A particle in a dodecomino with three partitions

A B · ·
C D E ·
F G H ·
I J K L

A to L are unit squares. Walls of zero thickness stand between A and B, between D and E and between D and G. Bound the lowest eigenvalue λ of the continuum −∇² in the lettered region, with ψ = 0 on its walls. Which shared edges matter most to the lower bound?

Bounds are rounded outwards (lower ones down, upper ones up). Gaps, losses and percentages come from the printed bounds.

Enlarging the region lowers λ, so the enclosing 4×4 box gives λ ≥ π²(1/16 + 1/16) ≥ 1.233. Rounding it into a disc of the same area 12 also lowers it (Faber–Krahn), so λ ≥ 2.4048²π/12 ≥ 1.514. Along a wall-to-wall chord of length ℓ, the kinetic energy is at least π²/ℓ² per unit probability. Summed over the axis-parallel chords through a point, 1/ℓ² is 1/16 + 1/16 = 1/8 in I; 1/16 + 1/9 = 25/144 in F and K; 1/9 + 1/9 = 2/9 in H; 1/16 + 1/4 = 5/16 in C and J; 1/9 + 1/4 = 13/36 in G; 1/4 + 1/4 = 1/2 in D; and no less in A, B, E and L. So λ ≥ π²/8 ≥ 1.233.

The inscribed 3×2 rectangle FGHIJK gives λ ≤ 13π²/36 ≤ 3.565. A better trial state mixes the normalized ground states of four rectangles, each extended by zero: u₁ on FGHIJK (3×2, level 3.565), u₂ on ACFI (1×4, level 10.49), u₃ on IJKL (4×1, level 10.49) and u₄ on EHK (1×3, level 10.97). Where they overlap, (∫uᵢuⱼ, ∫∇uᵢ·∇uⱼ) is (0.214, 0.369) for u₁u₂; (0.534, 1.65) for u₁u₃; (0.290, 0.637) for u₁u₄; (0.0576, 0.0712) for u₂u₃; (0.207, 0.356) for u₃u₄. These are rounded to the safe side, and ψ = 50u₁ + 3u₂ + 2u₃ + 3u₄ has ∫ψ² ≥ 2783.1752 and ∫|∇ψ|² ≤ 9784.5264, so λ ≤ 3.516.

Hersch's method gives each shared edge its own number p, and adds p∫ψ² over that edge to the energy on one side and −p∫ψ² on the other, which changes nothing in total. Each square then separates into intervals with these Robin coefficients at their ends (∞ at walls), and λ is at least the lowest square's level. The table gives each interval's two coefficients and its ground state, with rounded constants and coordinates measured within the square, and adds up the exact levels, each rounded down.

square | x ends: ground state | y ends: ground state | level ≥
A | (∞, ∞): sin(πx) | (−2.61, ∞): sinh(2.58(1−y)) | 9.86 − 6.66 = 3.20
B | (∞, ∞): sin(πx) | (−2.61, ∞): sinh(2.58(1−y)) | 9.86 − 6.66 = 3.20
C | (∞, 1.74): sin(2.23x) | (−1.4, 2.61): sinh(1.34(1−y) + 0.57) | 4.98 − 1.80 = 3.18
D | (−1.74, ∞): sinh(1.61(1−x)) | (∞, 2.61): sin(2.40y) | −2.58 + 5.75 = 3.17
E | (∞, ∞): sin(πx) | (−2.61, ∞): sinh(2.58(1−y)) | 9.86 − 6.66 = 3.20
F | (∞, −0.18): sin(1.45x) | (0.12, 1.4): cos(1.04y − 0.11) | 2.09 + 1.09 = 3.18
G | (0.18, 0.19): cos(0.599x − 0.29) | (0.18, ∞): sin(1.68(1−y)) | 0.35 + 2.81 = 3.16
H | (−0.19, ∞): sin(1.44(1−x)) | (−0.15, 2.61): sin(1.05(1−y) + 0.38) | 2.07 + 1.09 = 3.16
I | (∞, −0.66): sin(0.976x) | (∞, −0.12): sin(1.49y) | 0.95 + 2.22 = 3.17
J | (0.66, 0.53): cos(1.04x − 0.57) | (∞, −0.18): sin(1.45y) | 1.07 + 2.09 = 3.16
K | (−0.53, 2.61): sin(0.638(1−x) + 0.24) | (∞, 0.15): sin(1.66y) | 0.40 + 2.75 = 3.15
L | (−2.61, ∞): sinh(2.58(1−x)) | (∞, ∞): sin(πy) | −6.66 + 9.86 = 3.20

Hence λ ≥ 3.15, set by K. Subdividing tightens this. Each row below uses the optimal p on its grid for the lower bound, and Rayleigh–Ritz with piecewise biquadratic functions for the upper one. Graded parts grow as 1:3:5:… from both ends.

parts per side | numbers p | functions | lower | upper | gap/upper | time
1 | 13 | 27 | 3.17 | 3.40 | 6.8% | 7 ms
2 equal | 74 | 149 | 3.23 | 3.36 | 3.9% | 20 ms
4 equal | 340 | 681 | 3.281 | 3.340 | 1.8% | 40 ms
8 equal | 1448 | 2897 | 3.306 | 3.335 | 0.87% | 0.1 s
8 graded | 1448 | 2897 | 3.319 | 3.332 | 0.39% | 0.1 s
16 graded | 5968 | 11937 | 3.3269 | 3.3307 | 0.11% | 0.7 s

The certificate's 3.15 closes 90% of the gap between Faber–Krahn's 1.514 and the upper bound 3.3307.

The undivided squares give 3.173 with optimal p. Here one edge at a time is held at p = 0, a plain Neumann cut, and the others are re-optimized.

edge | size of its best p | λ ≥ | loss
E–H | 2.62 | 2.964 | 0.209
C–F | 1.41 | 3.017 | 0.156
K–L | 2.62 | 3.018 | 0.155
I–J | 0.66 | 3.067 | 0.106
C–D | 1.74 | 3.087 | 0.086
J–K | 0.52 | 3.093 | 0.080
G–J | 0.18 | 3.142 | 0.031
B–D | 2.62 | 3.145 | 0.028
F–G | 0.19 | 3.154 | 0.019
G–H | 0.19 | 3.156 | 0.017
A–C | 2.62 | 3.159 | 0.014
H–K | 0.15 | 3.166 | 0.007
F–I | 0.13 | 3.170 | 0.003